Raising a lower bound with T1 and T2 operators, a few at a time: one empty orbital and four lone pairs of ozone with its O1–O2 and O2–O3 bonds stretched to 2.15 Å

Ozone (O₃, SMILES O=[O+][O-], with its heavy atoms numbered from the left), with its O1–O2 and O2–O3 bonds stretched from 1.24 to 2.15 Å. It lies in the yz plane. We keep 8 electrons in 7 localized RHF/def2-SVP orbitals, and freeze the other 16. Filled in the mean field: 1 = py(O2), 2 = pz(O2), 3 = p(O1), 4 = px(O1). Empty: 5 = p′(O1), 6 = outer π(O1–O2), 7 = outer px(O1). Outer orbitals lie beyond the valence shells.

Let a_p and b_p remove an up and a down electron from orbital p, and E_pq = a_p†a_q + b_p†b_q. Then H = Σ h_pq E_pq + ½ Σ (pq|rs) (E_pq E_rs − δ_qr E_ps) is defined by these rounded integrals, with h_pq = h_qp and (pq|rs) = (qp|rs) = (rs|pq). Any others are set to zero. That can drop small repulsion integrals. With that and the rounding, this H is only a model of the active space. Energies are in millihartree.
h11 = −3816, h22 = −3797, h33 = −3752, h44 = −3748, h55 = −3825, h66 = −2208, h77 = −2145, h12 = 40, h15 = 7, h16 = 69, h23 = 2, h25 = −6, h26 = 226, h36 = 550, h47 = 617, h56 = −6
(11|11) = 773, (11|22) = 710, (11|33) = 251, (11|44) = 253, (11|55) = 288, (11|66) = 311, (11|77) = 244, (22|22) = 803, (22|33) = 241, (22|44) = 242, (22|55) = 274, (22|66) = 314, (22|77) = 235, (33|33) = 804, (33|44) = 720, (33|55) = 718, (33|66) = 580, (33|77) = 601, (44|44) = 795, (44|55) = 715, (44|66) = 534, (44|77) = 653, (55|55) = 793, (55|66) = 538, (55|77) = 597, (66|66) = 478, (66|77) = 472, (77|77) = 578
(12|12) = 39, (15|15) = 23, (16|16) = 7, (25|25) = 9, (26|26) = 28, (34|34) = 40, (35|35) = 40, (36|36) = 130, (37|37) = 17, (45|45) = 40, (46|46) = 14, (47|47) = 155, (56|56) = 14, (57|57) = 17, (67|67) = 22
(11|15) = 79, (11|16) = −29, (11|23) = −3, (11|25) = −38, (11|26) = −79, (11|36) = −4, (11|47) = −10, (11|56) = 3, (22|13) = −2, (22|15) = 72, (22|16) = −28, (22|23) = −3, (22|25) = −48, (22|26) = −93, (22|47) = −8, (22|56) = 6, (33|12) = −10, (33|15) = −59, (33|16) = 4, (33|23) = −3, (33|25) = 34, (33|26) = 6, (33|36) = −199, (33|47) = −190, (33|56) = −3, (44|12) = −10, (44|15) = −58, (44|16) = 3, (44|23) = −2, (44|25) = 33, (44|26) = 5, (44|36) = −175, (44|47) = −212, (44|56) = −3, (55|12) = −14, (55|15) = −63, (55|16) = 2, (55|23) = −2, (55|25) = 36, (55|36) = −176, (55|47) = −191, (55|56) = −3, (66|12) = −4, (66|15) = −27, (66|25) = 16, (66|26) = −7, (66|36) = −114, (66|47) = −116, (77|12) = −9, (77|15) = −45, (77|16) = 3, (77|25) = 26, (77|26) = 4, (77|36) = −130, (77|47) = −150, (77|56) = −2
(12|16) = −5, (12|25) = 5, (12|26) = −3, (12|36) = 2, (12|47) = 2, (12|56) = −2, (13|35) = −5, (14|45) = −5, (15|16) = −5, (15|25) = −12, (15|26) = −14, (15|36) = 19, (15|47) = 20, (16|25) = 2, (16|26) = 8, (16|56) = −2, (17|57) = −2, (23|35) = 3, (23|36) = 2, (23|47) = 2, (24|45) = 3, (25|26) = 9, (25|36) = −11, (25|47) = −11, (26|36) = −2, (34|37) = −12, (34|46) = −11, (34|67) = 25, (35|56) = −12, (36|47) = 111, (36|56) = 2, (37|46) = 15, (37|67) = −5, (45|57) = −13, (46|67) = −4, (47|56) = 2

E₀ is the lowest energy of this finite-basis H for 8 electrons with total spin 0. ⟨H⟩ is linear in the moments γ_pq = ⟨E_pq⟩ and Γ(pq|rs) = ⟨E_pq E_rs⟩ − δ_qr γ_ps, the spin-free one- and two-electron reduced density matrices (RDMs). As H is real, we can take the state to be real, with γ_pq = γ_qp and Γ(pq|rs) = Γ(rs|pq) = Γ(qp|sr). Minimizing ⟨H⟩ over all values of the moments that meet a chosen set of necessary conditions is a semidefinite program, and gives a lower bound (the variational 2-RDM method, or bootstrap).

Our operators are the excitations E_pq, the triplet excitations M_pq = √6 b_p†a_q, the singlet pairs S_pq = b_q a_p + b_p a_q, the triplet pairs T_pq = √6 a_q a_p, the hole pairs S† and T†, and c_p = √2 a_p and c†. The square roots only clear fractions. Averaging a state over all directions of its spin leaves γ and Γ unchanged, so we always do so, for trial states too. Then γ and Γ determine the averages of our operators' products, through ⟨a_p†a_q⟩ = γ_pq/2, ⟨a_p†b_r†b_s a_q⟩ = [2Γ(pq|rs) + Γ(ps|rq)]/6 and ⟨a_p†a_r†a_s a_q⟩ = [Γ(pq|rs) − Γ(ps|rq)]/6, and the same with a and b exchanged.

The N-representability conditions that we impose are:
- Sum rules, two for the number of electrons and one for the total spin: Σ γ_pp = 8, Σ_r Γ(pq|rr) = 7γ_pq and Σ_r Γ(pr|rq) = −2γ_pq.
- The square O†O has ⟨O†O⟩ ≥ 0 for every real combination O of the operators in a chosen basis, so that their moment matrix ⟨A†B⟩ is positive semidefinite. It has a block for each type of operator, and the constant 1 counts as type E. Complete blocks give the P (S, T), Q (S†, T†) and G (E, M) conditions.

For a cubic operator O, the three-body terms cancel in the anticommutator {O†, O} = O†O + OO†, which we take as its square. So ⟨{O†, O}⟩ ≥ 0 is one more condition on the same moments (Erdahl). Cubic operators in the basis get blocks of their own, with entries ⟨{A†, B}⟩. The blocks Ec and Ma hold the products E_pq c_r (spin 1/2) and M_pq a_r (spin 3/2), and if complete they give the T2 condition. Sc and Ta hold S_pq c_r (spin 1/2) and T_pq a_r (spin 3/2), and give T1. Not all are independent, as S_pq c_r + S_qr c_p + S_rp c_q = 0.

This H is small enough to diagonalize, so we do that first. To make a trial state, we take the main kets of the exact lowest state, and optimize and round their amplitudes. This trial state, which we don't normalize, gives an upper bound. In its kets, pq creates the singlet pair a_p†b_q† + a_q†b_p†, and pp creates a_p†b_p†.
ψ = 1000|11 22 33 44⟩ − 331|11 22 44 55⟩ − 291|11 22 33 55⟩ − 54|11 22 33 77⟩ − 44|11 22 44 66⟩ − 30|11 22 36 47⟩ + 23|11 22 55 77⟩ + 17|11 22 55 66⟩ − 17|15 22 33 44⟩ − 15|22 33 44 55⟩ + 13|11 25 33 44⟩ − 12|11 23 44 55⟩ − 11|15 22 36 44⟩ − 10|15 22 33 47⟩ − 8|11 33 44 66⟩ − 8|12 33 44 55⟩ + 7|11 22 34 67⟩ + 7|11 25 36 44⟩ + 7|15 26 33 44⟩ + 6|11 25 33 47⟩ − 6|11 33 44 55⟩ − 5|11 22 44 77⟩ + 5|11 22 66 77⟩ − 4|11 22 33 66⟩ − 4|11 22 47 55⟩ − 4|11 33 44 56⟩ − 3|11 22 36 55⟩ + 3|11 22 36 77⟩ + 3|11 22 47 66⟩ − 3|11 26 44 55⟩ + 3|11 44 55 66⟩ + 2|11 22 33 47⟩ − 2|11 26 33 55⟩ + 2|11 33 55 66⟩ + 2|12 33 44 66⟩ − 2|13 22 44 55⟩ + 2|15 22 44 66⟩ + 2|22 33 44 56⟩ − 2|22 33 44 66⟩ − 2|22 33 47 55⟩ − 2|22 36 44 55⟩ − |11 25 36 77⟩ − |11 25 47 66⟩ + |12 33 44 56⟩ − |12 33 47 55⟩ − |12 36 44 55⟩ + |15 22 36 77⟩ + |15 22 47 66⟩ + |15 26 33 47⟩ + |22 44 55 66⟩ + |26 33 44 55⟩
Its energy is U ≈ −17598.014, and its correlation energy, counted from its first ket, is 57. The orbitals hold 2.00, 2.00, 1.81, 1.85, 0.33, 0.01 and 0.01 electrons, each rounded separately. By the gap we mean U minus the lower bound, and by a gain or loss a rise or fall of the lower bound. We also use E₀ to judge our progress and decide when to stop.

We start with every linear and quadratic operator in the basis. The bound is then −17602.19.

At each step we look for single operators or small groups that would rule out the current minimizer, and shortlist them, mainly by cheap estimates that use ψ. We try each candidate by solving again, and keep the one that raises the bound most per operator. Those that we show or work through are picked afterwards: the winner, and a sample that favours large gains and violations. Choices are made before rounding, and ties or very near ties are broken arbitrarily. Gains, losses and computed bounds follow from the rounded gaps, so a very small gain or loss shows as zero. Moments, matrix entries, weights and other diagnostics are each rounded from unrounded values, so they can disagree in the last digits, or show as zero when small. Numbers are computed in floating point unless they are called proved. Proved bounds are rounded outwards, and the windows between them come from the printed numbers, as do percentages. By the minimizer we mean the optimal moments, taken near their analytic centre if they aren't unique.

The dual solution is a certificate: it writes ⟨H⟩ as the bound plus nonnegative terms, such as weighted squares. A term's slack is its value in ψ, so the slacks add up to the gap and show where the bound, or ψ, falls short. In a tight certificate, an operator's square can therefore have a large weight only if the operator nearly annihilates ψ. A certificate's split into squares isn't unique, so squares that we quote in different places can come from different splits. If a square averages to −v at the minimizer, forcing it up to zero should raise the bound by about kv²/2, where k is its stiffness. A new operator often gains more than that, since it allows other squares too. One extra solve gives the stiffness of every square: 1/k = gᵀ(∇²Φ)⁻¹g, where g is the gradient of that average with respect to the independent moments, and Φ = −μ Σ log det is the interior-point solver's barrier, summed over the blocks and scalar inequalities, at the central path's point with μ = gap/200.

Step 1. The gap is 4.18. We try 20 candidates, and show 8.
Terms with most slack, taking at most one from each block: the square of E36 + 0.97 E47 − 0.56 E55 + 2.32 + … with weight 322 has 0.9; the square of T36 + 0.19 T47 − 0.04 T26 + … with weight 232 has 0.28; the square of S22† + 0.34 S12† + 0.26 S11† − 0.17 S26† + … with weight 166 has 0.27.
(a) The minimizer has γ55 = 0.361 (0.326 in ψ). For A = T45a7,
⟨{A†, A}⟩ = 6 − 3γ44 − 3γ55 − 3γ77 + Γ(44|55) + Γ(44|77) − Γ(45|54) − Γ(47|74) + Γ(55|77) − Γ(57|75) = −0.007
So O = A has ⟨{O†, O}⟩ = −0.0070, against 0.00032 in ψ.
Adding T45a7 would give the enlarged matrix the lowest eigenvalue −0.0072, whose eigenvector's square has stiffness 1800, which suggests a gain of 0.05. It gains 0.04.
(b) The minimizer has Γ(66|66) = 0.0074 (0.0040 in ψ) and Γ(66|77) = 0.009 (0.004 in ψ). For A = M64a6 and B = M63a7,
⟨{A†, A}⟩ = 3γ66 − Γ(44|66) − 2Γ(46|64) − 3Γ(66|66) = 0.010
⟨{A†, B}⟩ = Γ(34|76) − Γ(36|74) = −0.025, ⟨{B†, B}⟩ = 3γ66 − 2Γ(33|66) + Γ(33|77) − Γ(36|63) − Γ(37|73) − 2Γ(66|77) − Γ(67|76) = 0.030
So O = A + 0.7B has ⟨{O†, O}⟩ = −0.010, against 0.0019 in ψ.
Adding M63a7 and M64a6 would give eigenvalue −0.0071 and stiffness 12000, so we expect 0.30. They gain 0.49, though neither helps alone.
Gains from other candidates: E37c2 → 0.00; E63c7, E66c4 and E74c7 → 0.20; E73c6 → 0.01; M23a4 → 0.01; M63a6 → 0.19; T23a7 and T24a6 → 0.17.
We keep M63a7 and M64a6. Since M63a7 takes an electron from the nearly empty outer px(O1), and its adjoint takes an electron from the nearly empty outer π(O1–O2), both nearly annihilate ψ, and its square averages to only 0.027 there. The new certificate has M63a7 in the square of M64a6 + 0.77 M63a7, with weight 95.

Step 2. The gap is 3.69. We try 48 candidates, and show 7.
Slack in each block or other part of the certificate, leaving out any that rounds to zero: E 1.80, M 0.50, S 0.21, S† 0.37, T 0.40, T† 0.22, Ma 0.19.
The off-diagonal moments that lower the minimizer's energy most, relative to ψ, are Γ(36|47) = −0.126 (−0.112 in ψ; coefficient 222 in ⟨H⟩), Γ(11|26) = 0.022 (0.005 in ψ; coefficient −158 in ⟨H⟩), Γ(22|26) = 0.011 (0.002 in ψ; coefficient −186 in ⟨H⟩) and Γ(36|36) = −0.091 (−0.082 in ψ; coefficient 130 in ⟨H⟩).
The minimizer has Γ(11|33) = 3.594 (3.615 in ψ) and Γ(13|31) = −1.796 (−1.807 in ψ; coefficient 0 in ⟨H⟩). For A = T13a6,
⟨{A†, A}⟩ = 6 − 3γ11 − 3γ33 − 3γ66 + Γ(11|33) + Γ(11|66) − Γ(13|31) − Γ(16|61) + Γ(33|66) − Γ(36|63) = −0.0033
So O = A has ⟨{O†, O}⟩ = −0.0033, against 0.0010 in ψ.
Adding T13a6 would give eigenvalue −0.0033 and stiffness 4600, so we expect 0.03. It gains 0.05.
Other candidates:
add | lowest eigenvector of the enlarged matrix | eigenvalue −v | eigenvector's square in ψ | k | kv²/2 | gain
E37c2 | E37c2 | −0.0013 | 0.0059 | 5500 | <0.01 | 0.01
E46c2 | E46c2 | −0.0022 | 0.0048 | 8600 | 0.02 | 0.03
M73a6 | 0.9 M73a6 + 0.3 M63a7 + 0.3 M64a6 | −0.0018 | 0.0019 | 15000 | 0.02 | 0.05
M74a7 | M74a7 − 0.1 M63a7 + 0.04 M64a6 | −0.0048 | 0.00007 | 4400 | 0.05 | 0.09
S44c3, S47c3, S55c3 | 0.7 S55c3 − 0.6 S47c3 + 0.2 S44c3 | −0.0061 | 0.022 | 410 | 0.01 | 0.02
T45a7 | T45a7 | −0.0043 | 0.00032 | 2200 | 0.02 | 0.03
We keep M74a7, which takes two electrons from px(O1) and outer px(O1) and puts one into outer px(O1). The new certificate has M74a7 in the square of M74a7 − 0.17 M63a7 + …, with weight 56, and its cross terms with M74a7 supply 37 of the coefficient 50 of Γ(34|76) in ⟨H⟩.

Step 3. The gap is 3.60. We try 31 candidates, and show 10.
(a) The minimizer has Γ(33|77) = 0.0175 (0.0145 in ψ) and Γ(66|77) = 0.0063 (0.0040 in ψ). For A = M73a6,
⟨{A†, A}⟩ = 3γ77 + Γ(33|66) − 2Γ(33|77) − Γ(36|63) − Γ(37|73) − 2Γ(66|77) − Γ(67|76) = −0.0014
So O = A has ⟨{O†, O}⟩ = −0.0014, against 0.0039 in ψ.
Adding M73a6 would give eigenvalue −0.0020 and stiffness 18000, so we expect 0.04. It gains 0.12.
(b) The minimizer has γ55 = 0.354 (0.326 in ψ). For A = T45a7,
⟨{A†, A}⟩ = 6 − 3γ44 − 3γ55 − 3γ77 + Γ(44|55) + Γ(44|77) − Γ(45|54) − Γ(47|74) + Γ(55|77) − Γ(57|75) = −0.0042
So O = A has ⟨{O†, O}⟩ = −0.0042, against 0.00032 in ψ.
Adding T45a7 would give eigenvalue −0.0042 and stiffness 2300, so we expect 0.02. It gains 0.03.
(c) The minimizer has Γ(11|33) = 3.592 (3.615 in ψ) and Γ(13|31) = −1.795 (−1.807 in ψ; coefficient 0 in ⟨H⟩). For A = T13a6,
⟨{A†, A}⟩ = 6 − 3γ11 − 3γ33 − 3γ66 + Γ(11|33) + Γ(11|66) − Γ(13|31) − Γ(16|61) + Γ(33|66) − Γ(36|63) = −0.0031
So O = A has ⟨{O†, O}⟩ = −0.0031, against 0.0010 in ψ.
Adding T13a6 would give eigenvalue −0.0031 and stiffness 4800, so we expect 0.02. It gains 0.05.
Gains from other candidates: E37c2 → 0.01; E46c2 → 0.03; M23a4 → 0.01; M23a7 → 0.02; M24a6 → 0.02; S44c2 and S77c2 → 0.02; T23a4 and T26a7 → 0.03.
We keep M73a6, which takes two electrons from p(O1) and outer π(O1–O2) and puts one into outer px(O1). Since M73a6 takes an electron from the nearly empty outer π(O1–O2), and its adjoint takes an electron from the nearly empty outer px(O1), both nearly annihilate ψ, and its square averages to only 0.0039 there. The new certificate has M73a6 in the square of M74a7 − 0.86 M73a6 − 0.35 M63a7 − 0.19 M64a6, with weight 67.

Step 4. The gap is 3.48. We try 48 candidates, and show 9.
The minimizer has Γ(22|33) = 3.599 (3.616 in ψ) and Γ(23|32) = −1.799 (−1.808 in ψ; coefficient 0 in ⟨H⟩). For A = T23a6,
⟨{A†, A}⟩ = 6 − 3γ22 − 3γ33 − 3γ66 + Γ(22|33) + Γ(22|66) − Γ(23|32) − Γ(26|62) + Γ(33|66) − Γ(36|63) = −0.0024
So O = A has ⟨{O†, O}⟩ = −0.0024, against 0.00039 in ψ.
Adding T23a6 would give eigenvalue −0.0024 and stiffness 4400, so we expect 0.01. It gains 0.05.
Other candidates:
add | eigenvector | −v | in ψ | k | kv²/2 | gain
E46c2 | E46c2 | −0.0020 | 0.0048 | 9100 | 0.02 | 0.03
M36a7 | 0.8 M73a6 − 0.5 M74a7 + 0.3 M64a6 + 0.011 M36a7 + … | −0.00032 | 0.0014 | 160000 | 0.01 | 0.03
S44c2, S77c1, S77c2 | S77c2 + 0.2 S77c1 + 0.06 S44c2 | −0.0075 | 0.0051 | 1300 | 0.04 | 0.05
S44c2, S77c2, S77c3 | S77c2 + 0.06 S44c2 + 0.04 S77c3 | −0.0070 | 0.0044 | 1200 | 0.03 | 0.04
S44c3, S47c6, S55c3 | 0.9 S55c3 + 0.3 S44c3 + 0.2 S47c6 | −0.011 | 0.016 | 220 | 0.01 | 0.03
T13a6 | T13a6 | −0.0028 | 0.0010 | 5100 | 0.02 | 0.04
T26a7, T34a5, T56a7 | 0.8 T34a5 + 0.6 T26a7 + 0.04 T56a7 | −0.0032 | 0.0052 | 4600 | 0.02 | 0.03
T45a7 | T45a7 | −0.0040 | 0.00032 | 2500 | 0.02 | 0.03
We keep T23a6, which takes three electrons from pz(O2), p(O1) and outer π(O1–O2).

Step 5. The gap is 3.43. We try 31 candidates, and show 10.
The minimizer has Γ(11|33) = 3.597 (3.615 in ψ) and Γ(13|31) = −1.799 (−1.807 in ψ; coefficient 0 in ⟨H⟩). For A = T13a6,
⟨{A†, A}⟩ = 6 − 3γ11 − 3γ33 − 3γ66 + Γ(11|33) + Γ(11|66) − Γ(13|31) − Γ(16|61) + Γ(33|66) − Γ(36|63) = −0.0010
So O = A has ⟨{O†, O}⟩ = −0.0010, against 0.0010 in ψ.
Adding T13a6 would give eigenvalue −0.0010 and stiffness 4600, so we expect less than 0.01. It gains 0.01.
Other candidates:
add | eigenvector | −v | in ψ | k | kv²/2 | gain
E37c2 | E37c2 | −0.0021 | 0.0059 | 10000 | 0.02 | 0.03
M23a7 | 0.6 M74a7 − 0.5 M64a6 − 0.5 M63a7 + 0.024 M23a7 + … | −0.00031 | 0.00061 | 140000 | 0.01 | 0.02
M24a6 | 0.7 M64a6 + 0.5 M63a7 − 0.4 M73a6 − 0.03 M24a6 + … | −0.00046 | 0.0025 | 91000 | 0.01 | 0.03
M36a7 | 0.8 M73a6 − 0.5 M74a7 + 0.3 M64a6 + 0.01 M36a7 + … | −0.00030 | 0.0013 | 170000 | 0.01 | 0.03
S44c2, S77c2 | S77c2 + 0.06 S44c2 | −0.0071 | 0.0054 | 1400 | 0.04 | 0.05
T16a7, T23a4, T26a7 | T26a7 + 0.3 T16a7 + 0.03 T23a4 | −0.0059 | 0.0019 | 5300 | 0.09 | 0.10
T23a4, T26a7 | T26a7 + 0.03 T23a4 | −0.0047 | 0.0028 | 4700 | 0.05 | 0.06
T24a7 | T24a7 + 0.03 T23a6 | −0.0021 | 0.00039 | 13000 | 0.03 | 0.14
T35a6 | 0.8 T35a6 − 0.6 T23a6 | −0.0019 | 0.00057 | 1800 | <0.01 | 0.01
We keep T24a7, which takes three electrons from pz(O2), px(O1) and outer px(O1). The new certificate has T24a7 in the square of T24a7 + 0.82 T23a6, with weight 145.

Step 6. The gap is 3.29. We try 48 candidates, and show 6.
Gains from some candidates: E37c2 → 0.02; E46c2 → 0.04; M24a6 → 0.03; M62a4 → 0.01; S44c3, S47c6 and S55c3 → 0.06; T46a7 → 0.05.
A larger group can help where its members can't. So when progress is slow, we may also add many of a block's operators at once, and repeatedly drop those that the certificate needs least. Of the groups along the way that are small enough for one step (never over 14) and keep over 15% of the gain that the pruning starts with, we take the one that gains most per operator. Blocks that are hardly violated or lack fewer than four operators are left out. A dash means that the operators added gain too little to be worth pruning, or that pruning left no such group. In blocks Ec, Ma and Sc the pruning starts from only 64 of the missing operators.
block | lowest eigenvalue if complete | missing operators | gain from all | group left by pruning | its gain | per operator
Ec | −0.024 | 343 | 2.99 | E22c3, E35c5, E36c6, E44c3, E47c6, E55c3, E66c3 | 0.08 | 0.011
Ma | −0.013 | 143 | 1.32 | M32a6, M62a3 | 0.13 | 0.065
Sc | −0.037 | 147 | 1.13 | S33c2, S33c4, S33c7, S36c4, S44c7, S46c3, S55c4, S55c7, S66c2 | 0.30 | 0.033
Ta | −0.0078 | 33 | 0.45 | T13a4, T14a7, T16a7, T23a4, T23a7, T24a6, T26a7, T34a7, T35a7, T36a7, T45a7, T56a7 | 0.34 | 0.028
We keep M32a6 and M62a3.

Step 7. The gap is 3.16. We try 48 candidates, and show 12.
(a) The minimizer has γ33 = 1.799 (1.809 in ψ) and Γ(23|32) = −1.797 (−1.808 in ψ; coefficient 0 in ⟨H⟩). For A = M32a6, B = M53a6 and C = M62a3,
⟨{A†, A}⟩ = 3γ33 − 2Γ(22|33) + Γ(22|66) − Γ(23|32) − Γ(26|62) − 2Γ(33|66) − Γ(36|63) = 0.0128
⟨{A†, B}⟩ = −3Γ(23|53) = −0.033, ⟨{B†, B}⟩ = 3γ55 − 2Γ(33|55) + Γ(33|66) − Γ(35|53) − Γ(36|63) − 2Γ(55|66) − Γ(56|65) = 0.56
⟨{A†, C}⟩ = −3Γ(36|36) = 0.263, ⟨{B†, C}⟩ = 3Γ(26|56) = 0.00, ⟨{C†, C}⟩ = 3γ66 + Γ(22|33) − 2Γ(22|66) − Γ(23|32) − Γ(26|62) − 2Γ(33|66) − Γ(36|63) = 5.38
So O = A + 0.06B − 0.05C has ⟨{O†, O}⟩ = −0.0020, against 0.0018 in ψ.
Adding M53a6 would give eigenvalue −0.0020 and stiffness 16000, so we expect 0.03. It gains 0.05.
(b) The minimizer has Γ(44|55) = 0.391 (0.369 in ψ) and Γ(45|45) = −0.502 (−0.483 in ψ; coefficient 40 in ⟨H⟩). For A = M54a7, B = M44a5 and C = M45a7,
⟨{A†, A}⟩ = 3γ55 − 2Γ(44|55) + Γ(44|77) − Γ(45|54) − Γ(47|74) − 2Γ(55|77) − Γ(57|75) = 0.457
⟨{A†, B}⟩ = −3Γ(45|75) = −0.008, ⟨{B†, B}⟩ = 3γ44 − 3Γ(44|44) − Γ(44|55) − 2Γ(45|54) = 0.014
⟨{A†, C}⟩ = −3Γ(45|45) = 1.505, ⟨{B†, C}⟩ = 3Γ(44|47) + Γ(45|57) − Γ(47|55) = 0.010, ⟨{C†, C}⟩ = 3γ44 − 2Γ(44|55) − 2Γ(44|77) − Γ(45|54) − Γ(47|74) + Γ(55|77) − Γ(57|75) = 4.92
So O = A + 0.5B − 0.3C has ⟨{O†, O}⟩ = −0.011, against 0.0030 in ψ.
Adding M44a5, M45a7 and M54a7 would give eigenvalue −0.0084 and stiffness 790, so we expect 0.03. They gain 0.03, though none of them helps alone.
(c) The minimizer has Γ(22|44) = 3.667 (3.696 in ψ) and Γ(24|42) = −1.833 (−1.848 in ψ; coefficient 0 in ⟨H⟩). For A = T24a7 and B = T46a7,
⟨{A†, A}⟩ = 6 − 3γ22 − 3γ44 − 3γ77 + Γ(22|44) + Γ(22|77) − Γ(24|42) − Γ(27|72) + Γ(44|77) − Γ(47|74) = 0
⟨{A†, B}⟩ = 3γ26 + Γ(24|46) − Γ(26|44) − Γ(26|77) + Γ(27|76) = 0.0125, ⟨{B†, B}⟩ = 6 − 3γ44 − 3γ66 − 3γ77 + Γ(44|66) + Γ(44|77) − Γ(46|64) − Γ(47|74) + Γ(66|77) − Γ(67|76) = 0.46
So O = A − 0.03B has ⟨{O†, O}⟩ = −0.00034, against 0.00061 in ψ.
Adding T46a7 would give eigenvalue −0.00044 and stiffness 120000, so we expect 0.01. It gains 0.02.
Gains from other candidates: M33a5 → 0.01; M35a6 → 0.05; M42a7 → 0.01; S44c2, S77c2 and S77c3 → 0.01; S44c3, S47c6 and S55c3 → 0.04; S44c3, S55c3 and S66c3 → 0.01; S44c7 and S55c7 → 0.01; T23a4, T34a5 and T56a7 → 0.01; T34a7 → 0.00.
We keep M53a6, which takes two electrons from p(O1) and outer π(O1–O2) and puts one into p′(O1).

Step 8. The gap is 3.11. We try 48 candidates, and show 5.
Terms with most slack: the square of E47 + 0.99 E36 − 0.45 E55 + 1.79 + … with weight 352 has 0.8; the square of S33† + 0.93 S44† + 0.63 S55† + 0.59 S11† + … with weight 14 has 0.19.
Gains from some candidates: M72a4 → 0.03; S33c1, S36c5 and S66c1 → 0.02; S44c3, S47c3, S47c6, S55c3 and S66c3 → 0.13; S44c3, S47c6, S55c3 and S66c3 → 0.08; T13a4, T16a7, T23a4, T26a7 and T36a7 → 0.08.
We again add many operators at once and prune them. In blocks Ec, Ma and Sc the pruning starts from only 64 of the missing operators.
block | lowest eigenvalue if complete | missing operators | gain from all | group left by pruning | its gain | per operator
Ec | −0.022 | 343 | 2.81 | – | – | –
Ma | −0.013 | 140 | 1.14 | M31a6, M42a7, M61a3, M72a4 | 0.11 | 0.028
Sc | −0.036 | 147 | 0.95 | S33c4, S33c7, S36c4, S44c7, S46c3, S55c4, S55c7 | 0.22 | 0.031
Ta | −0.0071 | 33 | 0.30 | T13a4, T13a6, T14a7, T16a7, T23a4, T23a7, T24a6, T26a7, T34a7, T35a7, T36a7, T45a7, T56a7 | 0.19 | 0.015
We keep S33c4, S33c7, S36c4, S44c7, S46c3, S55c4 and S55c7.

Step 9. The gap is 2.885. We try 48 candidates, and show 7.
(a) The minimizer has Γ(33|55) = 0.312 (0.286 in ψ). For A = M53a6, B = M61a6 and C = M35a6,
⟨{A†, A}⟩ = 3γ55 − 2Γ(33|55) + Γ(33|66) − Γ(35|53) − Γ(36|63) − 2Γ(55|66) − Γ(56|65) = 0.5638
⟨{A†, B}⟩ = −2Γ(13|56) − Γ(16|53) = 0.0325, ⟨{B†, B}⟩ = 3γ66 − Γ(11|66) − 2Γ(16|61) − 3Γ(66|66) = 0.016
⟨{A†, C}⟩ = −3Γ(35|35) = 1.664, ⟨{B†, C}⟩ = −2Γ(15|36) − Γ(16|35) = 0.065, ⟨{C†, C}⟩ = 3γ33 − 2Γ(33|55) − 2Γ(33|66) − Γ(35|53) − Γ(36|63) + Γ(55|66) − Γ(56|65) = 4.930
So O = A − 0.6B − 0.33C has ⟨{O†, O}⟩ = −0.0051, against 0.0068 in ψ.
Adding M35a6 and M61a6 would give eigenvalue −0.0038 and stiffness 340, so we expect 0.002. They gain 0.007, and separately they gain 0.001 and 0.000.
(b) The minimizer has γ55 = 0.350 (0.326 in ψ). For A = S55c4, B = S33c4, C = S36c7 and D = S77c4,
⟨{A†, A}⟩ = 8 − 4γ44 − 8γ55 + 4Γ(44|55) + 4Γ(55|55) = 0.764
⟨{A†, B}⟩ = 4Γ(35|35) = −2.219, ⟨{B†, B}⟩ = 8 − 8γ33 − 4γ44 + 4Γ(33|33) + 4Γ(33|44) = 6.55
⟨{A†, C}⟩ = 0, ⟨{B†, C}⟩ = 2Γ(36|47) = −0.25, ⟨{C†, C}⟩ = 4 − 2γ33 − 2γ66 − 2γ77 + 2Γ(33|66) + Γ(33|77) + 2Γ(36|63) + Γ(66|77) = 0.40
⟨{A†, D}⟩ = 4Γ(57|57) = 0.120, ⟨{B†, D}⟩ = 4Γ(37|37) = −0.07, ⟨{C†, D}⟩ = −2Γ(34|67) − 2Γ(37|64) = 0.00, ⟨{D†, D}⟩ = 8 − 4γ44 − 8γ77 + 4Γ(44|77) + 4Γ(77|77) = 0.61
So O = A + 0.34B + 0.2C − 0.2D has ⟨{O†, O}⟩ = −0.020, against 0.0082 in ψ.
Adding S36c7 and S77c4 would give eigenvalue −0.020 and stiffness 270, so we expect 0.054. They gain 0.086, and separately they gain 0.018 and 0.016.
Gains from other candidates: M33a5 → 0.019; M72a4 → 0.023; S15c4 → 0.041; S36c7 → 0.018; T46a7 → 0.029.
We keep S36c7 and S77c4. The new certificate has S77c4 in the square of S55c4 + 0.35 S33c4 + 0.33 S44c7 − 0.15 S77c4 + …, with weight 5.2.

At steps 2, 7 and 9 we also tried adding many operators at once and pruning them, but got no better small group. With 18 operators added, the bound is −17600.813 and the gap is 2.799. We stop here, after trying two more steps and undoing them, because they gain little per operator. The first one's best candidate, S15c4, would gain only 0.034. Adding many operators at once and pruning them gives no better small group.

To judge what completing one block would gain, we can add up kv²/2 over the negative eigenvectors that it would have at the last minimizer:
block | lowest eigenvalue | Σ kv²/2 | gain
Ma | −0.0076 | 0.43 | 0.836
Sc | −0.017 | 0.50 | 0.640
Ta | −0.0075 | 0.32 | 0.306
Completing every cubic block would leave a gap of 0.267.

To see which of the first 8 choices still matter, we take each out of the final basis in turn:
operators | gain when added | loss if removed now
M63a7, M64a6 | 0.49 | 0.46
M74a7 | 0.09 | 0.23
M73a6 | 0.12 | 0.089
T23a6 | 0.05 | 0.30
T24a7 | 0.14 | 0.21
M32a6, M62a3 | 0.13 | 0.168
M53a6 | 0.05 | 0.054
S33c4, S33c7, S36c4, S44c7, S46c3, S55c4, S55c7 | 0.22 | 0.31

Call an orbital full if it holds over 1.5 electrons in ψ, empty if under 0.5, and otherwise half-full. This is what the bound loses when a whole class of operators is taken out of the basis, leaving aside the constant and any linear operators:
block | takes electrons from | puts them into | operators | loss
Ma | empty, full | full | 1 | 0.168
Ma | empty, full | empty | 5 | 0.58
Ma | full, full | empty | 1 | 0.168
Sc | full, full, full | – | 1 | 0.144
Sc | empty, full, full | – | 4 | 0.23
Sc | empty, empty, full | – | 3 | 0.161
Sc | empty, empty, empty | – | 1 | 0.191
Ta | empty, full, full | – | 2 | 0.30

The sum-of-squares certificate for the conditions that we chose, rounded to rational numbers and verified in exact arithmetic, proves E₀ ≥ −17600.813. These are some of its main squares:
weight | operator | slack
560 | E47 + 0.41 E36 − 0.28 E55 + 1.1 + … | 0.58
341 | E36 − 0.26 E55 − 0.25 E33 + 1.06 + … | 0.44
74 | M64a6 + 0.82 M63a7 + 0.41 M73a6 | 0.10
41 | M32a6 − 0.05 M62a3 + 0.04 M53a6 | 0.06
17 | S46c3 + 0.73 S44c7 − 0.47 S36c4 + 0.45 S33c7 + … | 0.10
5.0 | S55c4 + 0.35 S33c4 + 0.21 S36c7 + 0.18 S44c7 + … | 0.04
To see why M32a6 and M62a3 go together, note that M32a6|11 22 44 66⟩ = −M62a3|11 22 33 44⟩. These kets have amplitudes −44 and 1000 in ψ, so they cancel in M32a6 − 0.044 M62a3. Its square averages to 0.0023 in ψ, against 0.013 for M32a6 alone.
Note that S55c4|11 22 44 55⟩ = S33c4|11 22 33 44⟩. These kets have amplitudes −331 and 1000 in ψ, so they cancel in S55c4 + 0.33 S33c4. Its square averages to 0.036 in ψ, against 0.77 for S55c4 alone.

With the trial state, we have proved −17600.813 ≤ E₀ ≤ −17598.013, a window of 2.800, or 4.9% of ψ's correlation energy. Our earlier diagonalization gave E₀ ≈ −17598.111, so the lower bound is off by 2.702 and the upper by 0.098.